Comparing 11 minima of two electrons on five charges 1/2

Two electrons move in the continuum around fixed charges 1/2, 1/2, 1/2, 1/2 and 1/2. In atomic units Ĥ has their kinetic energy and all Coulomb energies, including C/R among the centres. E(R) is the lowest level of the symmetry named:
(a) X(1), X(2), X(3), X(4) and X(5) lie on a line in that order, with spacing R: ¹Σg⁺ (totally symmetric) of D∞h
(b) X(1) and X(2) are the poles of a trigonal bipyramid with every edge R, and X(3), X(4) and X(5) go round its equator: ¹A₁′ of D3h
(c) X(2), X(3), X(4) and X(5) go round a square, at a distance R from X(1) at its centre: ¹A₁g of D4h
(d) X(1) is the apex of a square pyramid with every edge R, and X(2), X(3), X(4) and X(5) go round its base: ¹A₁ of C4v
(e) X(1), X(2), X(3), X(4) and X(5) go round a regular pentagon of side R: ¹A₁′ of D5h
(f) X(2), X(3), X(4) and X(5) form a regular tetrahedron, at a distance R from X(1) at its centre: ¹A₁ of Td
(g) The equilateral triangles X(1)–X(2)–X(3) and X(1)–X(4)–X(5), of side R, point in opposite directions from X(1), in one plane, with X(2) on the same side as X(4): ¹Ag of D2h
(h) The equilateral triangles X(1)–X(2)–X(3) and X(1)–X(4)–X(5), of side R, point in opposite directions from X(1), in perpendicular planes: ¹A₁ of D2d
(i) X(2), X(3), X(4) and X(5) follow each other at steps of 60° on a circle of radius R about X(1): ¹A₁ of C2v
(j) X(1), X(2), X(3), X(4) and X(5) form a planar zigzag with bonds R and angles of 120°: ¹A₁ of C2v
(k) X(1) and X(2) are the poles of a trigonal bipyramid with every edge R, and X(3), X(4) and X(5) go round its equator: ¹E′ of D3h
How do their minima over R compare?

Bounds are rounded outwards (lower ones down, upper ones up). Differences between minima and their percentages come from the printed bounds.

At sizes chosen from an uncertified scan of each curve, correlated Gaussians give upper bounds. Lower bounds come from Bazley's projection of the repulsion, or from Temple's inequality weighted by the inverse kinetic energy, with Bazley's bound on the next level of the same symmetry. Near each minimum:

curve | C | enclosures of E at sizes R
(a) | 4·(1/4)/1 + 3·(1/4)/2 + 2·(1/4)/3 + (1/4)/4 ≈ 1.604 | [−0.52194464, −0.52194131] at 1.843, [−0.52195069, −0.52194751] at 1.85, [−0.52194438, −0.52194097] at 1.865
(b) | 9·(1/4)/1 + (1/4)/1.633 ≈ 2.403 | [−0.63649578, −0.63649096] at 2.043, [−0.63650284, −0.63649857] at 2.05, [−0.63649429, −0.63649005] at 2.063
(c) | 4·(1/4)/1 + 4·(1/4)/1.414 + 2·(1/4)/2 ≈ 1.957 | [−0.61310020, −0.61309766] at 1.747, [−0.61310590, −0.61310312] at 1.75, [−0.61310013, −0.61309713] at 1.767
(d) | 8·(1/4)/1 + 2·(1/4)/1.414 ≈ 2.354 | [−0.63391790, −0.63391237] at 1.999, [−0.63392642, −0.63392139] at 2.01, [−0.63391739, −0.63391257] at 2.019
(e) | 5·(1/4)/1 + 5·(1/4)/1.618 ≈ 2.023 | [−0.597046284, −0.597045360] at 1.805, [−0.59704935, −0.59704794] at 1.81, [−0.597046617, −0.597045684] at 1.815
(f) | 4·(1/4)/1 + 6·(1/4)/1.633 ≈ 1.919 | [−0.6197004, −0.6196872] at 1.689, [−0.6197201, −0.6197079] at 1.7, [−0.6197006, −0.6196868] at 1.716
(g) | 6·(1/4)/1 + 2·(1/4)/1.732 + 2·(1/4)/2 ≈ 2.039 | [−0.59339892, −0.59339769] at 1.894, [−0.59340273, −0.59340097] at 1.9, [−0.59339950, −0.59339821] at 1.906
(h) | 6·(1/4)/1 + 4·(1/4)/1.8708 ≈ 2.035 | [−0.59371769, −0.59371125] at 1.882, [−0.59373338, −0.59372529] at 1.9, [−0.59371574, −0.59370946] at 1.91
(i) | 7·(1/4)/1 + 2·(1/4)/1.732 + (1/4)/2 ≈ 2.164 | [−0.60636448, −0.60635550] at 1.945, [−0.60638083, −0.60637156] at 1.96, [−0.60636430, −0.60635439] at 1.973
(j) | 4·(1/4)/1 + 3·(1/4)/1.732 + 2·(1/4)/2.646 + (1/4)/3.464 ≈ 1.694 | [−0.54590082, −0.54589278] at 1.78, [−0.54591467, −0.54590631] at 1.79, [−0.54589846, −0.54589063] at 1.809
(k) | 9·(1/4)/1 + (1/4)/1.633 ≈ 2.403 | [−0.338025, −0.337892] at 4.15, [−0.338355, −0.338180] at 4.4, [−0.338085, −0.337907] at 4.65

Scaling lengths by R turns R²Ĥ into a kinetic energy plus R times a fixed potential, so R²E is concave and lies above its chords. The chords through those sizes bound the minimum, and chords through further ones, which are not listed, show that E is higher in the rest of the range given. Where that range is open at one end or both, bounds without the electrons' repulsion cover what remains.

curve | sizes solved | range | R at the minimum | minimum | above (b)
(a) | 13 | all R | 1.843 to 1.865 | [−0.5219564, −0.52194751] | [0.11454217, 0.11455819] (±0.0070%)
(b) | 11 | all R | 2.043 to 2.063 | [−0.6365057, −0.63649857] | —
(c) | 11 | all R | 1.747 to 1.767 | [−0.6131175, −0.61310312] | [0.02338107, 0.02340258] (±0.046%)
(d) | 11 | all R | 1.999 to 2.019 | [−0.6339279, −0.63392139] | [0.00257067, 0.00258431] (±0.26%)
(e) | 12 | all R | 1.805 to 1.815 | [−0.5970496, −0.59704794] | [0.03944897, 0.03945776] (±0.011%)
(f) | 11 | all R | 1.689 to 1.716 | [−0.619726, −0.6197079] | [0.01677257, 0.0167978] (±0.075%)
(g) | 13 | all R | 1.894 to 1.906 | [−0.5934031, −0.59340097] | [0.04309547, 0.04310473] (±0.011%)
(h) | 11 | all R | 1.882 to 1.91 | [−0.5937402, −0.59372529] | [0.04275837, 0.04278041] (±0.026%)
(i) | 11 | all R | 1.945 to 1.973 | [−0.6063835, −0.60637156] | [0.03011507, 0.03013414] (±0.032%)
(j) | 12 | all R | 1.78 to 1.809 | [−0.5459229, −0.54590631] | [0.09057567, 0.09059939] (±0.013%)
(k) | 12 | all R | 4.15 to 4.65 | [−0.33851, −0.338180] | [0.29798857, 0.2983257] (±0.057%)

The minima are ordered (b) < (d) < (f) < (c) < (i) < (e) < (h) < (g) < (j) < (a) < (k). At R = 2.05, (b) is at least 0.00257067 below each of the others anywhere in its range. Nothing is proved about other shapes.